Hydrogen in a hard sphere with a magnetic field

In atomic units and without spin, H = ½(p + A)² − 1/r, with A = 2(−y, x, 0), in the continuum ball r < 1, with ψ = 0 at its wall. Enclose E, the lowest level with L_z = 0 and even parity in z. Levels are counted within that sector.

Bounds are rounded outwards (lower ones and floors down, upper ones up). Gaps come from the printed numbers.

Split off U = 2(x² + y²), which is at least 0 in the ball. The rest, including 2L_z, separates, and local energies bound its first levels:
level | orbital | at least
1 | 1s | 2.37
2 | 3d | 14.96
3 | 2s | 16.57

Try f = (1 − r)Y(0, 0), where Y(ℓ, m) are normalized spherical harmonics with Condon–Shortley signs.
  (x² + y²)Y(0, 0) = r²[(2/3)Y(0, 0) − (2√5/15)Y(2, 0)], and ⟨r²⟩ = 2/7.
With ⟨½p²⟩ = 5 and ⟨1/r⟩ = 5/2, E ≤ 5 − 2.5 + 8/21 ≤ 2.89, and the variance is 4.621. Temple's bound E ≥ ⟨H⟩ − variance/(ρ − ⟨H⟩) needs a floor ρ under level 2 but above ⟨H⟩, and 14.96 is one.

With ρ = 14.96 as the floor for level 2, the single function f gives about 2.881 − 4.621/12.08, so E ≥ 2.49. Two orthogonal functions, each normalized, do better:
function | row of H | row of H² | coefficient
(1 − r)Y(0, 0) | 2.8810, 1.5749 | 12.9206, 46.5064 | 10
(1 − r)(r − 1/2)Y(0, 0) | 1.5749, 17.9444 | 46.5064, 467.0869 | −1
That mixture has ⟨H⟩ ≈ 274.5464/101 ≈ 2.7183, ⟨H²⟩ ≈ 829.0189/101 ≈ 8.2081 and variance 0.819, so 2.651 ≤ E ≤ 2.719.

Lehmann's lower bound is Temple's for the best mixture. Here it and Ritz's upper bound use polynomials in r, x, y and z that vanish at the wall, and Δ ≈ 12.6 is the distance to level 2.
degree | functions | Lehmann from 14.96 | Ritz | gap/Δ | seconds, given the matrices
1 | 1 | 2.49 | 2.89 | 0.032 | 0.004
2 | 2 | 2.651 | 2.719 | 0.0054 | 0.004
3 | 4 | 2.7025 | 2.7062 | 2.9e-4 | 0.004
4 | 6 | 2.70489 | 2.70501 | 9.5e-6 | 0.004
5 | 9 | 2.704972 | 2.704992 | 1.6e-6 | 0.004
7 | 16 | 2.704990116 | 2.704990134 | 1.4e-9 | 0.004

The best function has ⟨x² + y²⟩ ≈ 0.162 (f has 0.190), and its largest weights are 0.99980 on Y(0, 0) and 2.0e-4 on Y(2, 0) (uncertified).

Scaling the applied field:
factor | steps in s | level 2's floor before | after | lower | upper
0.1 | 0 | 14.96 | 14.96 | 2.3773 | 2.3774
0.3 | 0 | 14.96 | 14.96 | 2.4043 | 2.4044
0.7 | 0 | 14.96 | 14.96 | 2.5377 | 2.5378
1 | 0 | 14.96 | 14.96 | 2.7049 | 2.7050
1.3 | 0 | 14.96 | 14.96 | 2.9260 | 2.9261